Quantum free energy of scalar vibrations on a two-dimensional net with coordination 4 at T = 1/4

The infinite net has sites A, B, C and D in each cell (r₁,r₂). The bonds are A–B, A–B(1,0), A–C, A–C(0,−1), B–D, B–D(−1,0), C–D, C–D(0,−1) and their translates, where a bare letter means cell 0. Each site has one displacement u, with mass 4 on A, D and 1 on B, C. Bonds have energy ½κ(u − u′)², with κ = 1 on every bond. With ħ and Boltzmann's constant 1, bound W, the excess of the quantum over the classical free energy per mode.

Bounds are rounded outwards (lower ones down, upper ones up), and the gaps between them come from the printed numbers.

W is the mean of g = T ln(sinh y/y), y = 2√x, over the eigenvalues x = ω² of D, the matrix of force constants with each row divided by the mass of its site. As a sum of T ln(1 + x/ν²) over Matsubara frequencies ν, g(x) has derivatives of alternating sign. The absolute entries of D map the site weights (1, 4, 4, 1) to (5, 20, 20, 5), at most 5 times as much, so x ≤ 5.

Each of the two sites A and D has four springs to mass 1, so Dᵢᵢ = 1 and (D²)ᵢᵢ = 1² + 4×1/4 = 2.
Each of the two sites B and C has four springs to mass 4, so Dᵢᵢ = 4 and (D²)ᵢᵢ = 4² + 4×1/4 = 17.

For k = 0, 1, …, the moments mₖ = ⟨xᵏ⟩ begin 1, 5/2, 19/2, 40, 691/4, 6025/8, 52859/16, 466315/32. The means of (5 − x)xᵏ begin 5/2, 3, 15/2, 109/4, 885/8, 7391/16.

A Gauss, Radau or Lobatto rule replaces the spectrum by a few weighted nodes with the same moments up to order K, fixing none, one or both ends of x's range as nodes. The others are the roots of a polynomial that is orthogonal under the weight which vanishes at those ends. The rule integrates a Hermite interpolant of g, whose remainder has one sign, so rules with a node at 0 give lower bounds and the others upper bounds.
K = 1: Lobatto gives (1/2) g(0) + (1/2) g(5), so W ≥ 0.285.
   Gauss gives g(5/2), so W ≤ 0.330.
K = 2: Radau gives (13/38) g(0) + (25/38) g(19/5), so W ≥ 0.3033.
   Radau gives (25/38) g(6/5) + (13/38) g(5) ≈ 0.1153 + 0.1951, so W ≤ 0.3104.
K = 3: Lobatto gives (13/50) g(0) + (12/25) g(5/2) + (13/50) g(5) ≈ 0 + 0.15793 + 0.14826, so W ≥ 0.3061.
   Gauss, from the roots of x² − 5x + 3, gives 0.5000 g((5 − √13)/2) + 0.5000 g((5 + √13)/2) ≈ 0.0535 + 0.2541, so W ≤ 0.3076.
K = 4: Radau, from the roots of 78x² − 415x + 329, gives (65/658) g(0) + 0.42029 g(0.96939) + 0.48093 g(4.3511) ≈ 0 + 0.060808 + 0.246490, so W ≥ 0.30729.
   Radau, from the roots of 78x² − 365x + 204, gives 0.48093 g(0.64888) + 0.420288 g(4.03061) + (65/658) g(5) ≈ 0.048133 + 0.202967 + 0.056331, so W ≤ 0.30744.
K = 5: Lobatto, from the roots of 12x² − 60x + 41, gives (5/82) g(0) + 0.4390244 g((15 − √102)/6) + 0.4390244 g((15 + √102)/6) + (5/82) g(5) ≈ 0 + 0.0543418 + 0.2182479 + 0.0347712, so W ≥ 0.307360.
   Gauss, from the roots of 26x³ − 195x² + 393x − 170, gives 0.44709 g((65 − 3√273)/26) + (20/189) g(5/2) + 0.44709 g((65 + 3√273)/26) ≈ 0.041176 + 0.034816 + 0.231398, so W ≤ 0.307390.
K = 6: Radau, from the roots of 1700x³ − 15804x² + 41945x − 23997, gives 0.05303 g(0) + 0.44089296 g(0.78434146) + 0.25262752 g(3.9140530) + 0.253452057 g(4.59807618) ≈ 0 + 0.05258253 + 0.11923048 + 0.13555397, so W ≥ 0.307366.
   Radau, from the roots of 1700x³ − 9696x² + 11405x − 3128, gives 0.25345 g(0.40192) + 0.252628 g(1.08595) + 0.44089 g(4.2157) + 0.053027 g(5) ≈ 0.016151 + 0.040487 + 0.220496 + 0.030239, so W ≤ 0.307373.

Gaps are relative to the last row's midpoint, W ≈ 0.307.
K | W ≥ | W ≤ | gap/W
6 | 0.3073669 | 0.3073727 | 0.0019%
7 | 0.3073689 | 0.3073703 | 0.00046%
8 | 0.30736994 | 0.30737011 | 5.5×10⁻⁵%
These rules and 20 exact moments took 0.08 s. The Wigner–Kirkwood series begins 5/12 − 19/90 + 128/567 − 1382/4725 ≈ 0.1388, with growing terms from the second on. At K = 8, knowing only x ≤ 10 gives W ≤ 0.30737017, and having no ceiling W ≤ 0.30737024, which multiply the gap by 1.4 and 1.8.

Doubling the mass of every D changes the moments to 1, 19/8, 145/16, 1207/32, 10219/64, …, and K = 8 then gives 0.29132606 ≤ W′ ≤ 0.29132617. The reduced isotopic partition-function ratio r per D has ln r = 4(W − W′)/T, so 0.2567003 ≤ ln r ≤ 0.2567048, where Bigeleisen and Mayer's first-order formula gives 0.333.